Concavity between exact solutions for a sextic potential in four dimensions

(a) A particle in four dimensions has H = −∇² + V with V = r⁶ − 4r⁴ − 16r²/3 (ħ²/2m = 1). E₀ is its lowest energy with angular momentum ℓ = 1. Enclose E₀ using nearby potentials whose lowest states are known in closed form.
(b) As in (a), with V = 9r⁶/4 − 6r⁴ − 10r².
(c) As in (a), with V = 9r⁶ − 12r⁴ − 24r².

Bounds, including those on roots, are rounded outwards (lower ones down, upper ones up). Gaps and percentages come from the rounded numbers as printed.

(a) Writing ψ = rYf(r), with Y a spherical harmonic, makes f a radial function in 6 dimensions, with ∇²f = f″ + 5f′/r and weight r⁵.

Let λ be the coefficient of r² in V, here −16/3. The lowest level E(λ) is a minimum of linear functions, so it is concave. With φ = e^(r² − r⁴/4),
  Hφ = [(λ + 4)r² − 12]φ
  H(r²φ) = [(λ + 8)r⁴ − 20r² − 12]φ
  H(r⁴φ) = [(λ + 12)r⁶ − 28r⁴ − 32r²]φ
At λ = −4N − 4, H keeps polynomials of degree N in r², times φ. The N + 1 eigenfunctions so found have at most N nodes, so they are the lowest.

N = 0, λ = −4: E = −12.

N = 1, λ = −8: the matrix [[−12, −12], [−4, −20]] has the characteristic polynomial (E + 8)(E + 24), with lowest root −24.

N = 2, λ = −12: the matrix [[−12, −12, 0], [−8, −20, −32], [0, −4, −28]] has the characteristic polynomial E³ + 60E² + 912E + 2496, with lowest root between −37.3987 and −37.3986.

The chord from N = 0 to 1 lies under the curve, so E₀ ≥ (2/3)(−12) + (1/3)(−24) ≥ −16. The chord from N = 2 to 1, continued, lies over it: E₀ ≤ (5/3)(−24) − (2/3)(−37.3987) ≤ −15.0675.

A trial state does better. Take f = φ = r⁹ e^(−2r²), so that f′/φ = 9/r − 4r. Averaging over the normalized φ², ⟨rⁿ⁺²⟩/⟨rⁿ⟩ = (n + 24)/8, so ⟨1/r²⟩ = 4/11, ⟨r²⟩ = 3, ⟨r⁴⟩ = 39/4 and ⟨r⁶⟩ = 273/8. Then
  kinetic = ⟨16r² − 72 + 81/r²⟩ = 48 − 72 + 324/11 = 60/11
  potential = ⟨r⁶ − 4r⁴ − 16r²/3⟩ = 273/8 − 39 − 16 = −167/8
and E₀ ≤ 60/11 − 167/8 = −1357/88 < −15.4204.

So −16.0000 ≤ E₀ ≤ −15.4204, a gap of 6.1% of the height above the bottom of the well (9.43). Numerically (uncertified) E₀ ≈ −15.82965. On the same scale the lower bound misses it by 1.8%, and the upper bounds −15.0675 and −15.4204 by 8.1% and 4.3%.

(b) Let λ be the coefficient of r² in V, here −10. With φ = e^(r² − 3r⁴/8),
  Hφ = [(λ + 8)r² − 12]φ
  H(r²φ) = [(λ + 14)r⁴ − 20r² − 12]φ
  H(r⁴φ) = [(λ + 20)r⁶ − 28r⁴ − 32r²]φ
At λ = −6N − 8, H keeps polynomials of degree N in r², times φ.

N = 0, λ = −8: E = −12.

N = 1, λ = −14: the matrix [[−12, −12], [−6, −20]] has the characteristic polynomial E² + 32E + 168, with lowest root −16 − 2√22, between −25.3809 and −25.3808.

N = 2, λ = −20: the matrix [[−12, −12, 0], [−12, −20, −32], [0, −6, −28]] has the characteristic polynomial E³ + 60E² + 800E + 384, with lowest root between −40.4638 and −40.4637.

The chord from N = 0 to 1 lies under the curve, so E₀ ≥ (2/3)(−12) + (1/3)(−25.3809) ≥ −16.4603. The chord from N = 2 to 1, continued, lies over it: E₀ ≤ (5/3)(−25.3808) − (2/3)(−40.4638) ≤ −15.3254.

A trial state does better. Take f = φ = r⁸ e^(−5r²/2), so that f′/φ = 8/r − 5r. Averaging over the normalized φ², ⟨rⁿ⁺²⟩/⟨rⁿ⟩ = (n + 22)/10, so ⟨1/r²⟩ = 1/2, ⟨r²⟩ = 11/5, ⟨r⁴⟩ = 132/25 and ⟨r⁶⟩ = 1716/125. Then
  kinetic = ⟨25r² − 80 + 64/r²⟩ = 55 − 80 + 32 = 7
  potential = ⟨9r⁶/4 − 6r⁴ − 10r²⟩ = 3861/125 − 792/25 − 22 = −2849/125
and E₀ ≤ 7 − 2849/125 = −1974/125 = −15.792.

So −16.4603 ≤ E₀ ≤ −15.7920, a gap of 6.0% of the height above the bottom of the well (11.2). Numerically (uncertified) E₀ ≈ −16.25494. On the same scale the lower bound misses it by 1.8%, and the upper bounds −15.3254 and −15.7920 by 8.3% and 4.1%.

(c) Let λ be the coefficient of r² in V, here −24. With φ = e^(r² − 3r⁴/4),
  Hφ = [(λ + 20)r² − 12]φ
  H(r²φ) = [(λ + 32)r⁴ − 20r² − 12]φ
  H(r⁴φ) = [(λ + 44)r⁶ − 28r⁴ − 32r²]φ
At λ = −12N − 20, H keeps polynomials of degree N in r², times φ.

N = 0, λ = −20: E = −12.

N = 1, λ = −32: the matrix [[−12, −12], [−12, −20]] has the characteristic polynomial E² + 32E + 96, with lowest root −16 − 4√10, between −28.6492 and −28.6491.

N = 2, λ = −44: the matrix [[−12, −12, 0], [−24, −20, −32], [0, −12, −28]] has the characteristic polynomial E³ + 60E² + 464E − 5952, with lowest root between −47.6368 and −47.6367.

The chord from N = 0 to 1 lies under the curve, so E₀ ≥ (2/3)(−12) + (1/3)(−28.6492) ≥ −17.5498. The chord from N = 2 to 1, continued, lies over it: E₀ ≤ (5/3)(−28.6491) − (2/3)(−47.6368) ≤ −15.9906.

A trial state does better. Take f = φ = r⁵ e^(−3r²), so that f′/φ = 5/r − 6r. Averaging over the normalized φ², ⟨rⁿ⁺²⟩/⟨rⁿ⟩ = (n + 16)/12, so ⟨1/r²⟩ = 6/7, ⟨r²⟩ = 4/3, ⟨r⁴⟩ = 2 and ⟨r⁶⟩ = 10/3. Then
  kinetic = ⟨36r² − 60 + 25/r²⟩ = 48 − 60 + 150/7 = 66/7
  potential = ⟨9r⁶ − 12r⁴ − 24r²⟩ = 30 − 24 − 32 = −26
and E₀ ≤ 66/7 − 26 = −116/7 < −16.5714.

So −17.5498 ≤ E₀ ≤ −16.5714, a gap of 6.4% of the height above the bottom of the well (15.4). Numerically (uncertified) E₀ ≈ −17.27312. On the same scale the lower bound misses it by 1.8%, and the upper bounds −15.9906 and −16.5714 by 8.3% and 4.6%.